Error bounds on the spatial extent of BeB

BeB has a bond of 1.96 Å, with z pointing from Be to B. Ĥ is the Coulomb Hamiltonian of 5 electrons (4 more are frozen) in 8 orbitals: 3σ² 4σ² 1π¹ of Hartree–Fock (ROHF) in cc-pVTZ, and the 5 virtual combinations closest to the ANO-RCC-MB space. Its rounded integrals define a finite-basis problem, not the continuum one. Energies are in mEh, with totals counted from E(ROHF) = −39.094 Eh. The spin-averaged Fock levels are 3σ −557 (67% on B), 4σ −285 (51% on Be), 1π −103/31, 5σ 16 (60% on Be), 2π 150/185 and 6σ 429 (55% on Be). Percentages are uncertified weights of orbitals on atoms and, below, of vectors in excitations i → a of the ROHF determinant (only the largest are listed).

ψ is the lowest of 252 ²B₁ states (in C₂v), and A is the spatial extent, Σr² over the 5 active electrons, about the centre of nuclear charge (in a₀²). Operators are projected on these states. Atomic orbitals are the valence ANO-RCC-MB functions, projected on the active orbitals and Löwdin-orthogonalized. Enclose ⟨A⟩ in ψ from the means E, a and standard deviations σ, Δ of Ĥ, A in trial states φ: configuration interaction truncated by excitation rank. A sharp floor under the second level may be used. Bounds are rounded outwards. Widths are taken from the printed bounds; other table entries, intermediate steps and diagnostics use unrounded values.

As an exception, ratios quoted in the text come from the printed numbers. Bounds on sin θ are rounded up, and the worst-case cos θ down.

The one-electron matrix of A has the rounded eigenvalues 3.18, 6.87, 7.92, 8.37, 12.31, 12.99, 13.23, 19.89. Filling the unrounded ones from either end with 3 up spins and 2 down spins gives A₋ = 28 ≤ A ≤ A₊ = 79.3. Shell by shell, ROHF gives 2×5.823 (3σ) + 2×13.514 (4σ) + 9.065 (1π) ≈ 47.74. The determinant's Δ² = 2×4.05² (4σ → 6σ) + 2×4.02² (4σ → 5σ) + 2×3.59² (3σ → 5σ) + 2×1.84² (3σ → 6σ) + 1.66² (1π → 2π) ≈ 10.0², and its σ² = 221² is 19% 4σ² → 5σ², 13% 3σ 4σ → 1π 2π and 11% 4σ 1π → 5σ 2π. The second ²B₁ level (80% 4σ → 5σ), rounded down, is β = −25. A verified Cholesky factorization of Ĥ − β plus a rank-one term proves that only ψ lies below it (this step needs the whole matrix, and is not timed below).

Write ψ = φ cos θ + χ sin θ, with χ ⊥ φ. Any admixture of levels above β adds to the spread of φ's energy, so (Temple, Eckart) tan θ ≤ σ/(β − E), which for CISDT is 67.01/(−25 + 90.4): at worst, sin θ = 0.716 and cos θ = 0.6981. If B ⪰ 0 has mean b in φ, Cauchy–Schwarz gives ⟨B⟩ ≥ ⟨ψ|B|φ⟩²/b ≥ (b cos θ − Δ sin θ)²/b for a positive bracket (Weinhold). Here a = 48.09 and Δ = 7.762. For B = A − 28 the bracket is 20.09×0.6981 − 7.762×0.716 = 8.47, so ⟨A⟩ ≥ 28 + 8.47²/20.09 ≈ 31.5. For B = 79.3 − A the bracket is 31.21×0.6981 − 7.762×0.716 = 16.23, so ⟨A⟩ ≤ 79.3 − 16.23²/31.21 ≈ 70.9.

The same steps for each trial state, with the milliseconds taken to find it, give:
φ | dimension | ms | E | σ | a | Δ | sin θ ≤ | lower | upper
ROHF | 1 | <0.1 | 0.0 | 221 | 47.737 | 10.0 | no bound, as E > β | – | –
CIS | 10 | 0.1 | −3.4 | 216 | 47.949 | 9.77 | no bound, as E > β | – | –
CISD | 60 | 0.2 | −87.1 | 86.0 | 48.10 | 7.82 | 0.812 | 29.4 | 74.8
CISDT | 154 | 0.6 | −90.4 | 67.0 | 48.09 | 7.76 | 0.716 | 31.5 | 70.9
CISDTQ | 233 | 1 | −94.5 | 11.7 | 48.12 | 7.59 | 0.166 | 45.1 | 51.5

Every interval contains the ROHF value, 47.74, so the direction of the correlation shift is not decided. The width at CISDTQ is 16 times 0.390, the distance from ROHF's 47.737 to the uncertified true 48.127.

Diagonalization (uncertified) gives E₀ = −94.55 and ⟨A⟩ = 48.127, and locates the slack. For some of the trial states, the table compares the bound on sin θ that an exact E₀ would allow with the true value, and then shows what the error χ is made of and how much it changes ⟨A⟩:
φ | E − E₀ | Eckart's √((E − E₀)/(β − E₀)) | true sin θ | χ | cosine of χ and (A − a)φ | linear term, sin 2θ ⟨χ, Aφ⟩ | ⟨A⟩ − a
CISDT | 4.2 | 0.25 | 0.069 | 85% quadruples | 0.017 | 0.018 | 0.037
CISDTQ | 0.094 | 0.037 | 0.0086 | 93% 5-fold excitations | 0.027 | 0.0035 | 0.0038

At CISDTQ, the bound on sin θ is 19 times the truth: it allows for an error only 69.5 above E₀, while the root-mean-square excitation is 1370. For CISDTQ, (A − a)φ is 85% singles and χ mainly 5-fold excitations, and taking the two as parallel overstates the linear term 37-fold.

With CISDTQ's sin θ ≤ 0.166, other observables are bounded too:
observable | range | ROHF | a | Δ | lower | upper
spin population of B, n↑ − n↓ on that atom for the largest S_z | [−2, 3] | 0.79 | 0.84 | 0.710 | 0.53 | 1.13
dipole moment μ_z, Σqz over all charges q, about the centre of nuclear charge (in D) | [−25.5, 37.1] | −2 | −0.7 | 6.41 | −3.5 | 2.5

Varying Be–B, with new orbitals, CISDTQ gives:
Be–B | β − E | σ | sin θ ≤ | range | a | Δ | lower | upper
1.70 Å | 64 | 14.1 | 0.216 | [26.5, 72.9] | 43.5 | 6.89 | 39.9 | 47.8
1.96 Å | 69 | 11.7 | 0.166 | [28, 79.3] | 48.1 | 7.59 | 45.1 | 51.5
2.30 Å | 77 | 8.25 | 0.107 | [31.2, 88.9] | 54.7 | 8.97 | 52.5 | 57.0
2.60 Å | 81 | 4.84 | 0.0597 | [34.8, 98.6] | 61.3 | 10.4 | 59.9 | 62.7
3.10 Å | 92 | 1.50 | 0.0163 | [42.3, 117.1] | 73.76 | 12.6 | 73.34 | 74.18